Exactly solvable pieces for the mixed-spin (1/2, 1) Heisenberg model on the pendant-spin CdSO₄ net, J = (1, 1/3, −2/3)

Spins 1/2 (A sites) and 1 (B sites) sit on the infinite CdSO₄ net with one extra site hanging from every site. Its 3D cell has four sites (A1, A2, B1, B2), and A1(1,0,0) is A1 shifted by (1,0,0) cells. Each cell's six bonds form three symmetry classes:
class 1, J₁ = 1: A1–A1(1,0,0), A2–A2(0,1,0) (making chains)
class 2, J₂ = 1/3: A1–A2, A1–A2(0,0,1) (making chains)
class 3, J₃ = −2/3: A1–B2, A2–B1 (to the pendant sites, making dimers)
H = Σ J Sᵢ·Sⱼ counts each bond once, with ħ = 1. Bound the ground-state energy per site, e.

Decimal bounds are rounded outwards (lower ones down, upper ones up). Gaps and percentages come from the printed numbers.

Let cₖ be the mean of ⟨S·S⟩ over class k. The classes have 1/2, 1/2 and 1/2 bonds per site, so e = (1/2)c₁ + (1/6)c₂ − (1/3)c₃. An operator inequality on a small piece, averaged over its symmetry copies, constrains c₁, c₂ and c₃ in any state. Minimizing e under such constraints gives a lower bound. A piece's sites are numbered as listed, and a sum of spins shares its letter with its quantum number.

Single bonds allow −3/4 ≤ c₁, c₂ ≤ 1/4 for spins 1/2 and 1/2 and −1 ≤ c₃ ≤ 1/2 for spins 1/2 and 1, so e ≥ −2/3, with the optimum c = (−3/4, −3/4, 1/2).

Stars.
(a) On the two-arm star {A1, A1(1,0,0), A1(−1,0,0)}, K = S₂+S₃ and T = S₁+K give S₁·K = (1/2)T(T+1) − (1/2)K(K+1) − 3/8, with minimum −1 at (K, T) = (1, 1/2) (next 0 at (0, 1/2), then 1/2 at (1, 3/2)). Its two bonds of class 1 give 2c₁ ≥ −1, which the last optimum's −3/2 violates.
(b) On the three-arm star {A1, A2, A1(1,0,0), A1(−1,0,0)}, K = S₂+S₃+S₄ and T = S₁+K give S₁·K = (1/2)T(T+1) − (1/2)K(K+1) − 3/8, with minimum −5/4 at (K, T) = (3/2, 1) (next −3/4 at (1/2, 0), then 1/4 at (1/2, 1)). Its bonds 1–3, 1–4 (class 1) and 1–2 (class 2) give 2c₁ + c₂ ≥ −5/4, which the last optimum's −9/4 violates.
By c₃ ≤ 1/2, (a) and (b), e = (1/3)(−c₃) + (1/12)(2c₁) + (1/6)(2c₁ + c₂) ≥ −1/6 − 1/12 − 5/24 = −11/24, now at c = (−1/2, −1/4, 1/2).

Trial states give upper bounds.
Put A2 and B1 down and A1 and B2 up, reversing with each step along the first or second axis. Then 2 of 2, 2 of 2 and 0 of 2 bonds are antiparallel, so c = (−1/4, −1/4, 1/2) and e ≤ −1/3 < −0.3333.
On each antiparallel bond of class 1, with i up and j down, now apply exp(−2iθ SˣᵢSʸⱼ), and write s = sin θ, u = cos θ. These gates commute, and a partner of spin S shortens a site's mean spin by u^(2S). Summing 2S over a site's partners gives m = 2 (A1, A2) and 0 (B1, B2). With g = uᵐ⁻¹, a gated bond's ⟨S·S⟩ is multiplied by gᵢgⱼ + s(gᵢ + gⱼ), and any other's by u^(2S) for each partner that its ends don't share:
  c₁ = −(1/4)u² − (1/2)su
  c₂ = −(1/4)u⁴
  c₃ = (1/2)u²
At s = 0.29, c ≈ (−0.3677, −0.2097, 0.4580) and e ≤ −0.3714.

Each row keeps the pieces above it, except in the last column. Gaps run from the exact fractions above to the −0.3714 of the gated state, relative to its magnitude.
pieces added | inequalities kept for these pieces (the strongest for each left side) | e ≥ | gap | e ≥ from these and single bonds
single bonds | 6 | −0.6667 | 80% | −0.6667
stars | 13 | −0.4584 | 23% | −0.4584
Of the inequalities kept in all rows together, eleven aren't printed above, as no bound in the table needs them.

So −0.4584 ≤ e ≤ −0.3714. The gated state leaves slack 0.0420 in c₃ ≤ 1/2, 0.2646 in (a) and 0.3049 in (b). Multiplied by 1/3, 1/12 and 1/6, that is 16%, 25% and 58% of the gap of 0.0870 (99% in all, owing to rounding). With e ≤ −0.3714, the inequalities above force −0.500 ≤ c₁ ≤ −0.159; c₃ ≥ 0.239.